Two fermions and an impurity in a one-dimensional trap

Two identical fermions A of mass 4 and an atom B of mass 1 move on a continuous line, each in a harmonic trap with ħ = ω = 1. Pairs repel by gδ(x − x′), with g(AB) = 5. E is the lowest level of even parity of the internal motion, without the centre of mass's ½.

Bounds are rounded outwards (lower ones down, upper ones up). Gaps come from the printed numbers.

In mass-scaled coordinates this is a plane oscillator, where a pair of reduced mass μ makes a δ line of strength γ = g√μ: 5√(4/5) = 4.4721 for AB. Each ordering fills a wedge of angle φ, with cos²φ = 2 × (4/5)/4² = 1/10 (71.565°) for AAB and cos²φ = (4/5) × (4/5)/1² = 16/25 (36.870°) for ABA. Free levels are 3, 5, 5, 7, 7, 7, 9, 9, …, and hard cores on all three pairs give 1 + 180°/71.565° in AAB, so 3 ≤ E ≤ 3.516.

In the free state with (1, 1) quanta along and across AA, √π V = 2 × 4.4721 × 27/100 ≈ 2.415, so first order estimates 3 + 2.415/√π = 4.363, beyond even the hard-core value.

Weinstein weakens each line by letting it act on only n Hermite modes. With G their free resolvent, each negative eigenvalue of 1/γ + G(ε) is a level lifted above ε. Take ε = 3.19 and the mode exp(−x²/2), which leaves 2.69 for the motion across. On one line G = Γ(−1.095)/2Γ(−0.595) = −1.3902. Between lines √π G = Σⱼ C(2j, j) 4⁻ʲ cos²ʲφ/(2j + 1 − ε):
AB and the other AB: −1/2.19 − (8/25)/0.19 + (96/625)/1.81 + (256/3125)/3.81 + 0.0459/5.81 + …, so the whole series gives G = −1.1396.
On the normalized difference of the AB modes, 1/γ + G = 0.2236 − 1.3902 + 1.1396 ≈ −0.027. Of one free level under 3.19, none can stay, so E ≥ 3.19. At 3.24, 0.087 lifts zero of one, too few.

Rayleigh–Ritz with polynomials in each wedge's polar coordinates gives upper bounds. Gaps are relative to the shift from 3, about 0.385.
n | trial functions | lower | upper | gap | time
1 | hard cores | 3.19 | 3.52 | 86% | 50 ms
2 | 10 | 3.382 | 3.408 | 6.8% | 50 ms
4 | 36 | 3.38441 | 3.38455 | 0.036% | 60 ms
8 | 78 | 3.3844995 | 3.3845076 | 0.0021% | 90 ms
16 | 170 | 3.38450623 | 3.38450698 | 0.00019% | 0.18 s
So 3.38450623 ≤ E ≤ 3.38450698.

The same methods enclose the other low levels of this symmetry.
level | free | bounds (lower at n = 8) | all cores hard
second | 5 | [5.363986, 5.364019] | 3 + 180°/71.565° ≈ 5.515 in AAB
third | 5 | [5.826288, 5.826289] | 1 + 360°/71.565° ≈ 6.030 in AAB
fourth | 7 | [7.347777, 7.347873] | 5 + 180°/71.565° ≈ 7.515 in AAB
fifth | 7 | [7.799779, 7.799780] | 3 + 360°/71.565° ≈ 8.030 in AAB
sixth | 7 | [8.214253, 8.214306] | 1 + 540°/71.565° ≈ 8.546 in AAB

Scaling all couplings:
g(AB) | lower at n = 16 | upper
0.5 | 3.1102738 | 3.1102739
2.5 | 3.3038094 | 3.3038098
10 | 3.4414078 | 3.4414094
50 | 3.4987885 | 3.4987915